Klein–Gordon levels of a kaon bound to a uniformly charged Er nucleus, from both sides

In the continuum in three dimensions (ħ = c = 1, unit mass), (E − V)²ψ = (1 − ∇²)ψ with V = −0.496(3 − r²/289)/34 for r < 17 and −0.496/r beyond. This models a fixed nucleus with Z = 68, with rounded parameters and no other forces, and mc² is taken as 493.7 MeV. Bound the lowest positive E for ℓ = 0, ℓ = 1 and ℓ = 2. Errors are relative to the binding energy 1 − E.

Bounds are rounded outwards (lower ones down, upper ones up). Errors come from the printed numbers.

In each sector, and for any φ(r), completing a square gives 1 − ∇² ≥ M = 1 + φ′ + (2ℓ + 2)φ/r − φ². A solution needs (E − V)² ≥ M somewhere, and V ≤ 0, so E ≥ inf L with L = V + √M. From above, a trial energy E < 1 is at or above the level once ⟨(E − V)²⟩ ≥ 1 + ⟨p²⟩ in some state, so any reduced radial function u gives E ≤ ⟨V⟩ + √(1 + ⟨p²⟩ − ⟨V²⟩ + ⟨V⟩²). From a simple start, and with coefficients from convex optimization, each step adds the term that does best and can be rounded and proved in interval arithmetic, with near ties going to the shorter formula. A few of the others, picked by rank, are compared with it, using unrounded and uncertified optima. The tables give L at a few radii, the lower bound's error, and the time to round and prove it. Errors are measured from the middle of a validated node count's interval.

Take ℓ = 0. As V ≥ −0.496/r, N = ½ + √(0.25 − 0.246016) ≈ 0.563119 gives E ≥ N/√(N² + 0.246016) ≥ 0.750 (761%).
1. With φ = 0.1, M = 0.2/r + 0.99 and L ≥ 0.9662, tightest at r ≈ 10.
2. Adding r e^(−0.02r) removes 81% of the error. That gain would be 98% as large with r/√(400 + r²) and 40% with e^(−0.02r). The constant drops out. With φ = 0.0119r e^(−0.02r), M = 1 + 0.0357e^(−0.02r) − 0.000238r e^(−0.02r) − 0.00014161r²e^(−0.04r) and L ≥ 0.97006, tightest at r ≈ 11.
A node count gives 0.97097441 < E < 0.97097442.
step | L(2) | L(6.4) | L(11) | L(17) | L(30) | error | time
1 | 1.0005 | 0.9689 | 0.9664 | 0.9717 | 0.9818 | 16% | 20 ms
2 | 0.97296 | 0.97101 | 0.97007 | 0.97172 | 0.97205 | 3.2% | 50 ms
u = r e^(−0.12r) has ⟨p²⟩ = 9/625 = 0.0144, ⟨V⟩ ≈ −0.03489 and ⟨V²⟩ ≈ 0.00128, so the root is about 1.00714 and E ≤ 0.9723 (4.6%). u = r e^(−0.271√(r² + 625)) has ⟨p²⟩ ≈ 0.01374884, ⟨V⟩ ≈ −0.03585263 and ⟨V²⟩ ≈ 0.00132225, so the root is about 1.00683266 and E ≤ 0.9709801 (0.020%). The Schrödinger level, near 0.9710159 with its rest mass, is too high by about 0.14%.

Take ℓ = 1. As V ≥ −0.496/r, N = ½ + √(2.25 − 0.246016) ≈ 1.91562 gives E ≥ N/√(N² + 0.246016) ≥ 0.9680 (60%).
1. With φ = 0.14, M = 0.56/r + 0.9804 and L ≥ 0.9762, tightest at r ≈ 14.
2. Adding r e^(−0.2r) removes 92% of the error. That gain would be 70% as large with r/√(400 + r²). With φ = 0.1848 − 0.0653r e^(−0.2r), M = 0.7392/r + 0.96584896 − 0.3265e^(−0.2r) + 0.03719488r e^(−0.2r) − 0.00426409r²e^(−0.4r) and L ≥ 0.97965, tightest at r ≈ 6.7, 15 and 31.
A node count gives 0.9799643 < E < 0.9799644.
step | L(6) | L(11) | L(16) | L(23) | L(30) | error | time
1 | 0.9943 | 0.9779 | 0.9768 | 0.9808 | 0.9830 | 19% | 20 ms
2 | 0.97982 | 0.98012 | 0.97969 | 0.97997 | 0.97967 | 1.6% | 90 ms
u = r² e^(−0.14r) has ⟨p²⟩ = 0.0196, ⟨V⟩ ≈ −0.029096 and ⟨V²⟩ ≈ 0.000917, so the root is about 1.009718 and E ≤ 0.98063 (3.3%). u = r² e^(−0.254√(r² + 625)) has ⟨p²⟩ ≈ 0.0198022, ⟨V⟩ ≈ −0.0298468 and ⟨V²⟩ ≈ 0.0009413, so the root is about 1.0098276 and E ≤ 0.979981 (0.083%).

Take ℓ = 2. As V ≥ −0.496/r, N = ½ + √(6.25 − 0.246016) ≈ 2.95030 gives E ≥ N/√(N² + 0.246016) ≥ 0.9861 (9.9%).
1. With φ = 0.165, M = 0.99/r + 0.972775 and L ≥ 0.9862, tightest at r ≈ 17 and ∞.
2. Adding e^(−0.1r) removes 34% of the error. That gain would be 97% as large with r/√(100 + r²). With φ = 0.163 − 0.1e^(−0.1r), M = 0.978/r + 0.973431 − 0.6e^(−0.1r)/r + 0.0426e^(−0.1r) − 0.01e^(−0.2r) and L ≥ 0.98659, tightest at r ≈ 16 and 81.
3. Adding r/(10 + r) removes 52% of the error. That gain would be 84% as large with r/(400 + r²). With φ = 0.5 − 0.499e^(−0.1r) − 0.431r/(10 + r), M = 3/r + 0.75 − 2.994e^(−0.1r)/r + 0.5489e^(−0.1r) − 0.249001e^(−0.2r) − 3.017/(10 + r) + 0.431r/(10 + r) − 0.430138r e^(−0.1r)/(10 + r) + 0.431r/(10 + r)² − 0.185761r²/(10 + r)² and L ≥ 0.98699, tightest at r ≈ 16 and 30.
A node count gives 0.98735729 < E < 0.98735730.
step | L(9) | L(16) | L(23) | L(33) | L(50) | error | time
1 | 1.0009 | 0.9863 | 0.9863 | 0.9864 | 0.9864 | 9.2% | 20 ms
2 | 0.99505 | 0.98659 | 0.98715 | 0.98694 | 0.98667 | 6.1% | 70 ms
3 | 0.99070 | 0.98700 | 0.98724 | 0.98706 | 0.98845 | 2.9% | 0.1 s
u = r³ e^(−0.14r) has ⟨p²⟩ = 0.0196, ⟨V⟩ ≈ −0.022211 and ⟨V²⟩ ≈ 0.000552, so the root is about 1.009723 and E ≤ 0.98752 (1.3%). u = r^3.86 e^(−0.181r) has ⟨p²⟩ ≈ 0.02003105, ⟨V⟩ ≈ −0.02257777 and ⟨V²⟩ ≈ 0.00056005, so the root is about 1.00994097 and E ≤ 0.9873632 (0.047%).

Without the node counts, the best bounds above put the steps from one of these levels to the next between 4.28 and 4.90 MeV, and between 3.46 and 3.81 MeV.